Two-sided bounds on the π ionization energies of [4]radialene

[4]Radialene, C₈H₈, is the planar ring C(CH₂)–C(CH₂)–C(CH₂)–C(CH₂), numbered 1 to 4 in that order, with C5 on C1, C6 on C2, C7 on C3 and C8 on C4. The ring atoms lie on a circle in the yz plane, with z pointing from its centre to C1 and numbers increasing from +z towards +y, and outside bonds are radial (120° angles within substituents). Its bonds, and their symmetric copies, are C1–C2 = 1.50, C1–C5 = 1.34 and C–H = 1.09 Å. Ĥ is the Coulomb Hamiltonian of 8 π electrons (48 more are frozen) in 8 orbitals: π₁² π₂² π₃² π₄² of Hartree–Fock (RHF) in cc-pVDZ, and the 4 virtual π combinations closest to the STO-3G space. Its rounded integrals define a finite-basis problem, not the continuum one. Energies are in eV, with totals counted from E(RHF) = −307.511 Eh. The Fock levels are π₁ −13.98, π₂ −10.10, π₃ −10.10, π₄ −8.09, π₅ 4.21, π₆ 7.98, π₇ 7.98 and π₈ 13.15. Percentages are uncertified weights of vectors in excitations i → a of the RHF determinant (only the largest are listed).

ψ is the lowest of 492 ¹Ag states (in D₂h). Bound the vertical ionization energies I₁ ≤ I₂ ≤ …, counted within each symmetry, to ²B₃u and ²B₂g states of C₈H₈⁺ in the same orbitals, with trial spaces of up to n + 1 holes and n particles (1h, 2h1p, …) and sharp floors under higher levels. Bounds are rounded outwards. Widths are taken from the printed bounds; other table entries, intermediate steps and diagnostics use unrounded values.

As exceptions, the intervals for I + ε and comparisons between bounds come from the printed numbers. In the tables, the Ritz value θ₁ is an upper bound, and so is rounded up.

A converged Temple bound fixes ψ's energy at −2.8119. Counted from there, Ritz values θ_j are upper bounds on I_j. Let W be the Gram matrix of their residuals, with W₁₁ = σ₁². Let β_m be level m + 1, rounded down after an untimed diagonalization and proved by a Cholesky factorization, so that I_(m+1) ≥ β_m. If θ_m < β_m, the eigenvalues of the m×m matrix θ_j δ_jk − W_jk/√((β_m − θ_j)(β_m − θ_k)) are lower bounds on I₁ to I_m (Lehmann; Temple for m = 1).

²B₃u has 616 states, beginning with 87% π₄ hole, 49% π₄² → π₅, 62% π₁ hole and 25% π₁ π₄ → π₅, and β₁ = 12.54, β₂ = 14.03 and β₃ = 15.72. The bare π₄ hole has θ = 8.095 + 2.812, and 15% of its variance is from 2h1p terms; its largest part is 8.5% π₃² π₄ → π₇². At 4h3p, θ₁ = 8.536, θ₂ = 12.613, W₁₁ = 3.838, W₂₂ = 2.693 and |W₁₂| = 0. Temple gives I₁ ≥ 8.536 − 3.838/(12.54 − 8.536) ≈ 7.57. For m = 2 the diagonal is 8.536 − 3.838/5.494 = 7.84 and 12.613 − 2.693/1.417 = 10.71, so I₁ ≥ 7.83 and I₂ ≥ 10.71.
space | size | ms | θ₁ | σ₁ | I₁ ≥ (m = 1) | I₁ ≥ (m = 2) | I₁ ≥ (m = 3) | I₂ without β₁ | I₃ without β₂
1h | 2 | 1 | 10.91 | 7.03 | −19.33 | – | – | ≤ 16.79 | –
2h1p | 22 | 1 | 10.30 | 6.31 | −7.51 | – | – | ≤ 14.24 | ≤ 16.24
3h2p | 112 | 2 | 8.63 | 2.53 | 6.99 | −16.57 | −1.89 | [7.72, 13.42] | [8.65, 14.55]
4h3p | 308 | 7 | 8.54 | 1.96 | 7.57 | 7.83 | 8.00 | [10.97, 12.62] | [11.82, 14.18]
5h4p | 504 | 17 | 8.446 | 0.455 | 8.395 | 8.408 | 8.417 | [12.21, 12.57] | [13.80, 14.05]
6h5p | 594 | 31 | 8.444 | 0.286 | 8.423 | 8.429 | 8.432 | [12.5341, 12.5421] | [13.968, 14.035]
At 4h3p, m = 3 is 1.8 times as tight as Temple. At 3h2p, m = 2 is 15 times looser than Temple.

²B₂g has 588 states, beginning with 82% π₃ hole, 36% π₄² → π₇, 47% π₃ π₄ → π₅ and 31% π₂ π₃ → π₆, and β₁ = 14.64, β₂ = 15.46 and β₃ = 17.59. The bare π₃ hole has θ = 10.101 + 2.812, and 16% of its variance is from 2h1p terms; its largest part is 8.3% π₂² π₃ → π₆². At 3h2p, Temple gives I₁ ≥ 10.379 − 2.762²/(14.64 − 10.379) ≈ 8.58.
space | size | ms | θ₁ | σ₁ | I₁ ≥ (m = 1) | I₁ ≥ (m = 2) | I₁ ≥ (m = 3)
1h | 1 | 1 | 12.92 | 7.11 | −16.39 | – | –
2h1p | 17 | 1 | 12.09 | 6.21 | −3.02 | – | −746
3h2p | 103 | 4 | 10.38 | 2.76 | 8.58 | – | −12.56
4h3p | 294 | 10 | 10.25 | 2.02 | 9.31 | 9.13 | 9.68
5h4p | 485 | 26 | 10.145 | 0.537 | 10.080 | 10.086 | 10.103
6h5p | 571 | 42 | 10.141 | 0.297 | 10.120 | 10.123 | 10.128
At 4h3p, m = 3 is 1.6 times as tight as Temple. At 3h2p, m = 3 is 13 times looser than Temple.

The best bounds, including those from β, compare with Koopmans' theorem (ε is the Fock level, as rounded) as follows, for the distinct tabulated levels enclosed to within 2 eV:
state | largest part | I | width/I | Koopmans' −ε | I + ε
1 ²B₃u | 87% π₄ hole | [8.432, 8.444] | 0.14% | 8.09 | [0.342, 0.354]
1 ²B₂g | 82% π₃ hole | [10.128, 10.141] | 0.13% | 10.10 | [0.028, 0.041]
2 ²B₃u | 49% π₄² → π₅ | [12.54, 12.5421] | 0.017% | – | –
3 ²B₃u | 62% π₁ hole | [14.03, 14.035] | 0.036% | 13.98 | [0.050, 0.055]